Gap between bands 1 and 2 in the continuum model of graphene twisted by 1.1°, with a 20 meV bias

Write wave vectors in the basis of two unit moiré reciprocal vectors, the second 60° anticlockwise of the first, so that G has integer entries and K = (1/3, 1/3). In one valley and in meV, layer 1 has 330 σ·p + 10 with p = k + G + K, and layer 2 has 330 σ·p − 10 with p = k + G − K. Tunnelling from 2 to 1 is T = Σ (40 + 100 σ·n) exp(iq·r), over q = (−1/3, −1/3), (2/3, −1/3), (−1/3, 2/3), where n is q's direction turned anticlockwise by 90°. Number the bands in order as …, −1, 1, …, continuing from the bare cones. Bound Δ = min E₂(k) − max E₁(k).

Bounds, including those on ‖W‖ and |k| below, are rounded outwards (lower ones down, upper ones up). Percentages and bounds on Δ come from the printed numbers.

T is 40 times one sum of three phases on its diagonal, and 100 times two others off it, and the three sums' squared sizes add up to 9. So W, which is all of H but the kinetic term, has ‖W‖ ≤ 3√(40² + 100²) + 10 ≤ 334.

H has no lowest level, so a truncated matrix A gives no bound by itself. In the window |E| < 170, and for |k| ≤ 0.578, an omitted wave keeps a margin d = 330(|G ± K| − 0.578) − 334 − 170. If every d is positive, the omitted block of H − E has an inverse between ±1/d, even while W is being switched on. So by the Schur complement, with N states kept, bands 1 and 2 lie between levels N/2 + 1 and N/2 + 2 of A − R and the same levels of A + R, where R = Σ W|p⟩⟨p|W/d over the omitted states. A bound counts only if it falls inside the window. Where a coarse search puts the edges:

states | least d | E₁ at Γ, in A | certified | E₂ at (0, 1/12), in A | certified
24 | 330(√(7/3) − 0.578) − 504 ≈ −191 | 14.84 | no bound | 86.29 | no bound
48 | 330(√(13/3) − 0.578) − 504 ≈ −8 | 14.69 | no bound | 85.56 | no bound
108 | 330(√(25/3) − 0.578) − 504 ≈ 258 | 14.738 | [14.737, 14.740] | 85.564 | [85.562, 85.565]

In A, E₁ is too low with 48 states and too high with 24 states, and E₂ is too high with 24 states. Threefold rotations leave 1/3 of the zone, a polygon with corners Γ = (0, 0), M′ = (1/2, −1/2), M = (0, 1/2), K′ = (2/3, −1/3) and K = (1/3, 1/3).

k | bare cones | E₁ | E₂
Γ | 191, 191 | [14.7, 14.8] | [89.1, 89.2]
M′ | 95, 95 | [5.6, 5.7] | [130.0, 130.1]
K | 0, 191 | [−0.8, −0.7] | [144.7, 144.9]
K′ | 0, 191 | [0.7, 0.8] | [136.3, 136.5]

A is affine in k. On a triangle, the top Ritz value of A + R in the centre's states up to band 1 is convex, and so greatest at a corner. Six triangles give E₁ ≤ 39.8:

corners | top Ritz value there
Γ, M, (1/6, 1/6) | 34.0, 21.3, 11.3
Γ, (1/3, −1/6), K | 39.8, 17.8, 29.5
Γ, M′, (1/3, −1/6) | 33.6, 21.0, 12.2
(1/6, 1/6), M, K | 12.9, 14.2, 5.9
(1/3, −1/6), M′, K′ | 13.7, 14.4, 7.6
(1/3, −1/6), K′, K | 16.8, 17.7, 29.8

For E₂, add to A − R a large multiple of the projector on the centre's states up to band 1. By its rank, the least eigenvalue is still at most the level that bounds E₂. That is concave, and so least at a corner. Six triangles give E₂ ≥ 57.3:

corners | least eigenvalue there
Γ, M, (1/6, 1/6) | 58.7, 111.4, 101.1
Γ, (1/3, −1/6), K | 57.3, 88.0, 119.0
Γ, M′, (1/3, −1/6) | 59.0, 111.1, 98.8
(1/6, 1/6), M, K | 99.3, 120.3, 140.8
(1/3, −1/6), M′, K′ | 97.0, 119.7, 132.1
(1/3, −1/6), K′, K | 95.4, 119.9, 112.3

Conversely, E₁ ≥ 14.737 at Γ and E₂ ≤ 85.507 at (3/32, −3/32), found by the bisection below, so Δ ≤ 70.770. The slack is the distance to that, as a share of its size. Now bisect the worst cell repeatedly, each half keeping its parent's bound if that is better.

triangles | max E₁ ≤ | min E₂ ≥ | Δ ≥ | slack | time
6 + 6 | 39.8 | 57.3 | 17.5 | 75% | 0.2 s
24 + 24 | 16.8 | 84.5 | 67.7 | 4.3% | 1.0 s
100 + 100 | 14.741 | 85.470 | 70.729 | 0.058% | 4.4 s

So 70.729 ≤ Δ ≤ 70.770 meV. Discarding the cells whose bounds rule them out puts the maximum within 0.0091 of Γ and the minimum within 0.12 of (3/32, −3/32), up to symmetry.